Enclosing the natural occupation numbers of borepin

Borepin, C₆H₇B, is the planar ring BH–CH–CH–CH–CH–CH–CH, numbered 1 to 7 in that order. The ring atoms lie on a circle in the yz plane, with z pointing from its centre to B1 and numbers increasing from +z towards +y, and outside bonds are radial. Its bonds, and their symmetric copies, are B1–C2 = 1.53, C2–C3 = 1.38, C3–C4 = 1.42, C4–C5 = 1.38, B–H = 1.19 and C–H = 1.09 Å. Ĥ is the Coulomb Hamiltonian of 6 π electrons (42 more are frozen) in 7 orbitals: π₁² π₂² π₃² of Hartree–Fock (RHF) in cc-pVDZ, and the 4 virtual π combinations closest to the STO-3G space. Its rounded integrals define a finite-basis problem, not the continuum one. Energies are in mEh, with totals counted from E(RHF) = −255.954 Eh. The Fock levels are π₁ −479 (25% each on C4 and C5), π₂ −373 (28% each on C3 and C6), π₃ −315, π₄ 151 (25% each on C2 and C7), π₅ 170 (42% on B1), π₆ 417 (25% each on C4 and C5) and π₇ 442 (41% on B1). Percentages are uncertified weights of orbitals on atoms and, below, of vectors in excitations i → a of the RHF determinant (only the largest are listed).

ψ is the lowest of 254 ¹A₁ states (in C₂v), and n₁ ≥ … ≥ n₇ are the eigenvalues of its spin-summed one-electron density matrix. Given sharp floors L under its energy and β under the next level, bound them from the energies E and occupations of trial states φ: configuration interaction truncated by excitation rank. Bounds are rounded outwards. Widths are taken from the printed bounds; other table entries, intermediate steps and diagnostics use unrounded values.

As an exception, sums of occupations come from their rounded bounds. The margin (±) from Weyl's inequality is rounded up.

The second ¹A₁ level (46% π₃ → π₅), rounded down, is β = 154. A verified Cholesky factorization of Ĥ − β plus a rank-one term proves that only ψ lies below it (this step needs the whole matrix, and is not timed below). A converged Temple bound gives L ≈ −72.847. By Eckart, the angle between φ and ψ has sin²θ ≤ (E − L)/(β − L). Half of any orbital's occupation is a probability, sin²α, and no measurement separates two states by more than their angle, so α moves by at most θ. By min–max this holds for each n_k.

CISD lies 4.4773 above L, so θ ≤ arcsin √(4.4773/226.847) ≈ 0.1410. Its n₄ = 0.0850 has α = 0.2076, so ψ's lies between 2 sin²(0.2076 − θ) and 2 sin²(0.2076 + θ), in [0.008, 0.234]. Its n₃ = 1.9228 has α = 1.3730, so ψ's lies between 2 sin²(1.3730 − θ) and 2 sin²(1.3730 + θ), in [1.779, 1.994]. Weyl's inequality with the trace distance gives only n₄ = 0.0850 ± 0.281, which does not even prove it positive. The last column divides by the uncertified true n₄ = 0.101.
φ | dimension | ms to find φ | E − L | θ ≤ | true θ (uncertified) | n₃ of φ | of ψ | n₄ of φ | of ψ | width/n₄
RHF | 1 | <0.1 | 72.8 | 0.603 | 0.32 | 2 | [1.357, 2] | 0 | [0, 0.643] | 6.4
CISD | 49 | 0.6 | 4.48 | 0.141 | 0.063 | 1.9228 | [1.779, 1.994] | 0.0850 | [0.008, 0.234] | 2.2
CISDT | 131 | 2 | 3.64 | 0.128 | 0.055 | 1.9201 | [1.792, 1.990] | 0.0875 | [0.013, 0.220] | 2.0
CISDTQ | 218 | 4 | 0.0581 | 0.0160 | 0.0052 | 1.9077 | [1.893, 1.921] | 0.1006 | [0.087, 0.116] | 0.29
CISDTQ5 | 248 | 5 | 0.0430 | 0.0138 | 0.0043 | 1.9076 | [1.895, 1.919] | 0.1007 | [0.088, 0.114] | 0.26

With CISDTQ5's θ ≤ 0.0138:
occupation | φ's natural orbital | in φ | α | in ψ
n₁ | 99% π₁ | 1.9566 | 1.4229 | [1.948, 1.965]
n₂ | 100% π₂ | 1.9280 | 1.3799 | [1.917, 1.938]
n₃ | 99% π₃ | 1.9076 | 1.3542 | [1.895, 1.919]
n₄ | 100% π₄ | 0.1007 | 0.2263 | [0.088, 0.114]
n₅ | 77% π₅ | 0.0638 | 0.1795 | [0.054, 0.074]
n₆ | 100% π₆ | 0.0372 | 0.1367 | [0.030, 0.045]
n₇ | 77% π₇ | 0.0062 | 0.0558 | [0.0035, 0.0097]

The weak occupations, from n₄ on, add up to [0.175, 0.243], while 6 less the others gives [0.178, 0.240]. Between 0.02 and 1.98, a common rule for choosing active orbitals, lie n₁ to n₆, and provably no others. Lowering L by 0.1 would widen n₄ to [0.079, 0.124], by 1 to [0.049, 0.168] and by 10 to [0.0007, 0.3532].